Exactly solvable pieces for the SU(3) Heisenberg model on the J₁–J₂–J₃ triangular lattice, J = (1, 1/2, 1/4)

SU(3) spins, each with three colours, sit on the infinite J₁–J₂–J₃ triangular lattice. Its 2D cell has one site (A), and A(1,0) is A shifted by (1,0) cells. Each cell's nine bonds form three symmetry classes:
class 1, J₁ = 1: A–A(1,0), A–A(0,1), A–A(1,−1) (first neighbours, making a connected net)
class 2, J₂ = 1/2: A–A(1,1), A–A(2,−1), A–A(1,−2) (second neighbours, making separate nets)
class 3, J₃ = 1/4: A–A(2,0), A–A(0,2), A–A(2,−2) (third neighbours, making separate nets)
H = Σ J Pᵢⱼ counts each bond once, and Pᵢⱼ swaps two sites' colours. Bound the ground-state energy per site, e.

Decimal bounds are rounded outwards (lower ones down, upper ones up). Gaps and percentages come from the printed numbers.

Let pₖ be the mean of ⟨P⟩ over class k. The classes have 3, 3 and 3 bonds per site, so e = 3p₁ + (3/2)p₂ + (3/4)p₃. An operator inequality on a small piece, averaged over its symmetry copies, constrains p₁, p₂ and p₃ in any state. Minimizing e under such constraints gives a lower bound. A piece's sites are numbered as listed. The sum C of all swaps within a set equals Σ (column − row) over the boxes of its Young diagram, which has at most three rows, and subsets' diagrams combine by the Littlewood–Richardson rule. Diagrams are given by row lengths, in the order of the C terms.

Single bonds allow −1 ≤ p₁, p₂, p₃ ≤ 1, so e ≥ −21/4, with the optimum p = (−1, −1, −1).

Stars.
(a) On the six-arm star {A, A(1,0), A(−1,0), A(0,1), A(0,−1), A(1,−1), A(−1,1)}, P₁₂+P₁₃+P₁₄+P₁₅+P₁₆+P₁₇ = C(1…7) − C(2…7) has minimum −2, at [3,3,1] [3,3] (C = 1, 3), [4,2,1] [4,2] (C = 3, 5) and [5,1,1] [5,1] (C = 7, 9), and next −1. Its six bonds of class 1 give 6p₁ ≥ −2, which the last optimum's −6 violates.
(b) On the twelve-arm star {A, A(1,0), A(−1,0), A(0,1), A(0,−1), A(2,0), A(−2,0), A(1,−1), A(−1,1), A(0,2), A(0,−2), A(2,−2), A(−2,2)}, P₁₂+P₁₃+P₁₄+P₁₅+P₁₆+P₁₇+P₁₈+P₁₉+P₁,₁₀+P₁,₁₁+P₁,₁₂+P₁,₁₃ = C(1…13) − C(2…13) has minimum −2, at [6,6,1] [6,6] (C = 22, 24), [7,5,1] [7,5] (C = 24, 26), [8,4,1] [8,4] (C = 28, 30) and others, and next −1. Its six class-1 and six class-3 bonds give 6p₁ + 6p₃ ≥ −2, which the last optimum's −12 violates.
(c) The twelve-arm star {A, A(1,0), A(−1,0), A(0,1), A(0,−1), A(1,1), A(1,−1), A(−1,1), A(−1,−1), A(2,−1), A(−2,1), A(1,−2), A(−1,2)} has the levels of (b). Its six class-1 and six class-2 bonds give 6p₁ + 6p₂ ≥ −2, which the last optimum's −12 violates.
By (a), (b) and (c), e = (1/8)(6p₁) + (1/8)(6p₁ + 6p₃) + (1/4)(6p₁ + 6p₂) ≥ −1/4 − 1/4 − 1/2 = −1, now at p = (−1/3, 0, 0).

Simplices.
(d) On the 7-site simplex {A, A(1,0), A(−1,0), A(0,1), A(0,−1), A(1,−1), A(−1,1)}, the sum of the 21 swaps = C(1…7) has minimum −1, at [3,2,2], and next 1, at [3,3,1]. Its twelve class-1, six class-2 and three class-3 bonds give 12p₁ + 6p₂ + 3p₃ ≥ −1, which the last optimum's −4 violates.
By (d), e = (1/4)(12p₁ + 6p₂ + 3p₃) ≥ −1/4, now at p = (0, 0, −1/3).

Complete multipartite pieces.
(e) On the complete multipartite graph of 1 + 1 + 1 + 1 + 1 + 2 sites {A(1,0), A(0,1), A(1,1), A(1,−1), A(2,−1), A, A(2,0)}, the sum of the 20 swaps = C(1…7) − C(6,7) has minimum −2, at [3,2,2] [2] (C = −1, 1), and next 0, for example at [3,2,2] [1,1] (C = −1, −1). Its twelve class-1, six class-2 and two class-3 bonds give 12p₁ + 6p₂ + 2p₃ ≥ −2, which the last optimum's −2/3 satisfies.
They gain nothing, as p = (0, 0, −1/3) still satisfies all 115 inequalities kept for these pieces. The others aren't listed here.

Pieces with weighted inner bonds gain nothing, as p = (1/21, −4/21, −1/7) has the same energy and satisfies the earlier ones and all 3881 inequalities kept for these pieces, which aren't listed here.

Trial states give upper bounds.
A group of n sites, antisymmetrized in n colours, has P = −1 inside. Between groups of n and m sites with s colours in common, ⟨P⟩ = s/(nm).
Colour {A, A(1,0)} with 1,2, {A(0,1), A(−1,1)} with 2,3 and {A(1,1), A(0,2)} with 1,3, and repeat by (2,−2) and (1,2). Then p₁ = (3 × (−1) + 14 × 1/4 + 1/2)/18 = 1/18, p₂ = (16 × 1/4 + 2 × 1/2)/18 = 5/18 and p₃ = (8 × 1/4 + 10 × 1/2)/18 = 7/18, so e ≤ 7/8 = 0.875.
Colour {A, A(−1,0), A(0,−1)} with 1,2,3, and repeat by (1,1) and (1,−2). Then p₁ = (3 × (−1) + 6 × 1/3)/9 = −1/9, p₂ = 1/3 and p₃ = 1/3, so e ≤ 5/12 < 0.4167.
Random colours have e = 7/4, and the second state gains 4/3 on that.

Each row keeps the pieces above it, except in the last column. Gaps run from the exact fractions above to the 5/12 of the second state, relative to that gain.
pieces added | inequalities kept for these pieces (the strongest for each left side) | e ≥ | gap | e ≥ from these and single bonds
single bonds | 6 | −5.2500 | 425% | −5.2500
stars | 7 | −1.0000 | 106% | −1.0000
simplices | 19 | −0.2500 | 50% | −0.2500
complete multipartite pieces | 115 | −0.2500 | 50% | −0.4904
pieces with weighted inner bonds | 3881 | −0.2500 | 50% | −0.3352
The last column also rests on:
  12p₁ + 5p₂ + 3p₃ ≥ −2, from equal weights on the complete multipartite graph of 1 + 1 + 1 + 1 + 1 + 2 sites {A, A(−1,0), A(0,1), A(1,−1), A(−1,1), A(1,0), A(0,−1)}
  13p₁ + 7p₂ + 6p₃ ≥ −2, from equal weights on the complete multipartite graph of 1 + 1 + 1 + 1 + 2 + 2 sites {A, A(1,0), A(0,1), A(1,−1), A(0,−1), A(1,1), A(−1,1), A(2,−1)}
  34p₁ + 16p₂ + 11p₃ ≥ −3, from weights 3 (4–5, 4–6, 4–7, 4–8, 5–6, 5–7, 5–8, 6–7, 6–8, 7–8), 2 (1–4, 1–5, 1–6, 1–7, 1–8, 2–4, 2–5, 2–6, 2–7, 2–8, 3–4, 3–5, 3–6, 3–7, 3–8) and 1 (2–3) on the 8-site piece {A(−1,3), A, A(1,0), A(0,1), A(1,1), A(−1,1), A(0,2), A(−1,2)}
  52p₁ + 26p₂ + 12p₃ ≥ −6, from weights 6 (5–6, 5–7, 5–8, 6–7, 6–8, 7–8), 3 (1–5, 1–6, 1–7, 1–8, 2–5, 2–6, 2–7, 2–8, 3–5, 3–6, 3–7, 3–8, 4–5, 4–6, 4–7, 4–8) and 2 (2–3, 2–4, 3–4) on the 8-site piece {A(−1,2), A(2,0), A(1,−1), A(2,−1), A, A(1,0), A(0,1), A(1,1)}
  73p₁ + 50p₂ + 21p₃ ≥ −12, from weights 11 (1–2, 1–3, 2–3), 6 (1–4, 1–5, 1–6, 1–7, 1–8, 2–4, 2–5, 2–6, 2–7, 2–8, 3–4, 3–5, 3–6, 3–7, 3–8) and 3 (4–5, 4–6, 4–7, 4–8, 6–7, 6–8, 7–8) on the 8-site piece {A, A(1,0), A(0,−1), A(1,−1), A(−1,1), A(2,−1), A(1,−2), A(2,−2)}
  for complete multipartite pieces, e = (33/208)(12p₁ + 6p₂ + 2p₃) + (3/104)(12p₁ + 5p₂ + 3p₃) + (3/52)(13p₁ + 7p₂ + 6p₃) ≥ −33/104 − 3/52 − 3/26 = −51/104
  for pieces with weighted inner bonds, e = (1/60)(34p₁ + 16p₂ + 11p₃) + (73/1620)(52p₁ + 26p₂ + 12p₃) + (1/810)(73p₁ + 50p₂ + 21p₃) ≥ −1/20 − 73/270 − 2/135 = −181/540
Of the inequalities kept in all rows together, 4012 aren't printed above, as no bound in the table needs them.

So −0.2500 ≤ e ≤ 0.4167. With e ≤ 5/12, single bonds and the lettered inequalities force −0.334 ≤ p₁ ≤ 0.889; p₂ ≤ 0.945.

Varying J₂ alone also uses:
  6p₂ ≥ −2, from equal weights on the six-arm star {A, A(1,1), A(−1,−1), A(2,−1), A(−2,1), A(1,−2), A(−1,2)}
  24p₁ + 6p₂ + 3p₃ ≥ −3, from weights 3 (1–2, 1–3, 1–4, 1–5, 1–6, 1–7) and 1 (2–3, 2–4, 2–5, 2–6, 2–7, 3–4, 3–5, 3–6, 3–7, 4–5, 4–6, 4–7, 5–6, 5–7, 6–7) on the 7-site simplex {A, A(1,0), A(−1,0), A(0,1), A(0,−1), A(1,−1), A(−1,1)}
  34p₁ + 16p₂ + 11p₃ ≥ −3, as above
The bound is then a broken line:
J₂ | optimal p | e ≥
0 to 3/14 | (−1/3, 5/6, 0) | −1 + (5/2)J₂
3/14 to 7/18 | (−2/11, 10/33, −5/33) | −29/44 + (10/11)J₂
7/18 to 1/2 | (−1/6, 1/6, 0) | −1/2 + (1/2)J₂
1/2 to 2 | (1/12, −1/3, 0) | 1/4 − J₂